A Peierls distortion of the attractive Hubbard model on the chain of corner-sharing tetrahedra at n = 1

Spin-½ electrons move on an infinite one-dimensional lattice with sites A, B, C, D, E and F in each cell. Each cell's bonds, with the far end's cell offset in brackets, are of three types:
  α: A–B, A–C, B–D, C–D, D–E, D–F, E–A(1), F–A(1)
  β: A–D, D–A(1)
  γ: B–C, E–F
Coordination numbers are 6 for A and D, and 3 for B, C, E and F.

  H = −Σ_bonds t T_ij + Σ_sites U d_i,

with T_ij = Σ_σ (c†_iσ c_jσ + h.c.), n_i = n_i↑ + n_i↓ and d_i = n_i↑ n_i↓. Here t = 1 and U = −4. There is n = 1 electron per site, and e is the ground-state energy per site. A static distortion multiplies t by 1 + u on B–C, and by 1 − u on E–F, at an elastic cost Ku² per site, with |u| ≤ 1. For which K does the minimum of Φ = e(u) + Ku² provably lie at u ≠ 0, and where?

Bounds on e, Φ and |u| are rounded outwards (lower ones down, upper ones up), and the limits on K down. Gaps come from the printed numbers.

Lower bounds come from Anderson's argument. In a symmetry-averaged state equivalent terms have equal means, so one cell of H − μ Σ n_i has the same mean as any cluster operator h with the same total coefficient for each type of term. That mean is at least the lowest level of h over all particle numbers, or the sum of these if several clusters share h. The equivalent sites are A ~ D and B ~ C ~ E ~ F. At u ≠ 0 only the symmetries that keep the distortion count, so some types split. The coefficients are optimized on the sites A0 B0 C0 D0 (I) and D0 E0 F0 A1 (II), and then on A0 B0 C0 D0 E0 F0 A1 B1, there with T_ij and S_i·S_j allowed on further pairs (S_i the spin at i), in 12 s a point. Sites are named by position, so B1 is site B of cell 1. Upper bounds are from matrix-product states of bond dimension up to 56. The gap between the two is given relative to the energy 0.8311 that the undistorted trial state gains over uncorrelated sites, filled at random so as to minimize just the on-site terms. At u = 0 these have energy −2.0000.

At u = 0, with sites numbered from 1 as listed, the coefficients on four sites, at μ = −1.335, round to
  h on I = −4(T_12 + T_13 + T_24 + T_34)/4 − T_14 − T_23 − 4(d_1 + d_4)/2 − 8(d_2 + d_3)/2 + 1.335(n_1 + n_4)/2 + 2.67(n_2 + n_3)/2.
  h on II = −4(T_12 + T_13 + T_24 + T_34)/4 − T_14 − T_23 − 4(d_1 + d_4)/2 − 8(d_2 + d_3)/2 + 1.335(n_1 + n_4)/2 + 2.67(n_2 + n_3)/2.
With 0, 1, 2, … electrons the lowest levels are about 0.00, −2.03, −5.015, −3.99, −5.014, −4.18, −4.70, −3.66, −3.99 on I; 0.00, −2.03, −5.015, −3.99, −5.014, −4.18, −4.70, −3.66, −3.99 on II. The proved minima give e ≥ [−5.0149 − 5.0149 − 1.335 × 6]/6 ≥ −3.0067.

At u = 0.5, the coefficients on four sites, at μ = −1.09, round to
  h on I = −4(T_12 + T_13 + T_24 + T_34)/4 − T_14 − 1.5 T_23 − 3.94(d_1 + d_4)/2 − 8(d_2 + d_3)/2 + 1.24(n_1 + n_4)/2 + 2.18(n_2 + n_3)/2.
  h on II = −4(T_12 + T_13 + T_24 + T_34)/4 − 0.5 T_23 − T_14 − 4.06(d_1 + d_4)/2 − 8(d_2 + d_3)/2 + 0.94(n_1 + n_4)/2 + 2.18(n_2 + n_3)/2.
The levels are about 0.00, −2.40, −5.864, −5.15, −5.870, −5.04, −5.72, −4.75, −5.10 on I; 0.00, −2.05, −5.03, −4.62, −6.124, −5.49, −6.126, −5.26, −5.82 on II. The proved minima give e ≥ [−5.8700 − 6.1263 − 1.09 × 6]/6 ≥ −3.0894. A separate certificate, not shown, has less rounded coefficients, and its own minima over all particle numbers give −3.0886.

The table's other lower bounds, including all those on 8 sites, come from separate certificates that are not shown. Unless stated otherwise, what follows uses the better lower bound in each row.
u | lower bound, 4 sites | lower bound, 8 sites | upper bound | gap
0 | −3.0067 | −2.8525 | −2.8311 | 2.6%
0.1 | −3.0161 | −2.8626 | – | –
0.2 | −3.0297 | −2.8821 | −2.8679 | 1.7%
0.3 | −3.0460 | −2.9054 | −2.8929 | 1.5%
0.4 | −3.0657 | −2.9309 | −2.9194 | 1.4%
0.5 | −3.0886 | −2.9580 | −2.9473 | 1.3%
0.6 | −3.1141 | −2.9867 | −2.9764 | 1.2%
0.8 | −3.1715 | −3.0482 | −3.0382 | 1.2%
1 | −3.2361 | −3.1150 | – | –

The lattice distorts if some trial state has Φ below the lower bound at u = 0:
  u = 0.2: (−2.8525 + 2.8679)/0.2² proves it for K < 0.385
  u = 0.3: (−2.8525 + 2.8929)/0.3² proves it for K < 0.448
  u = 0.4: (−2.8525 + 2.9194)/0.4² proves it for K < 0.418
  u = 0.5: (−2.8525 + 2.9473)/0.5² proves it for K < 0.379
  u = 0.6: (−2.8525 + 2.9764)/0.6² proves it for K < 0.344
  u = 0.8: (−2.8525 + 3.0382)/0.8² proves it for K < 0.290
So u ≠ 0 for every K < 0.448. The bound from four sites would reach K < 0.049. If the trial energy at u = 0 were exact, the limit would be 0.920.

A symmetry reverses u, and e is concave in u since H is linear in it. So between grid points e lies above the chords of the lower bounds. At K = 0.36 the best trial state has Φ ≤ −2.9194 + 0.36 × 0.4² ≤ −2.8618.
range of u | slope of the chord | Φ is at least | verdict
0 to 0.1 | −0.101 | −2.8590 | excluded
0.1 to 0.2 | −0.195 | −2.8677 | possible
0.2 to 0.3 | −0.233 | −2.8730 | possible
0.3 to 0.4 | −0.255 | −2.8741 | possible
0.4 to 0.5 | −0.271 | −2.8733 | possible
0.5 to 0.6 | −0.287 | −2.8680 | possible
0.6 to 0.8 | −0.3075 | −2.8571 | excluded
0.8 to 1 | −0.334 | −2.8178 | excluded
Solving for the crossings, and rounding outwards, leaves 0.12 ≤ |u| ≤ 0.57.

At K = 0.25, u = 0.6 gives Φ ≤ −2.8864, which leaves 0.33 ≤ |u| ≤ 0.83. At K = 0.7, u = 0.2 gives Φ ≤ −2.8399, which leaves |u| ≤ 0.32. At K = 2, u = 0 gives Φ ≤ −2.8311, which leaves |u| ≤ 0.15.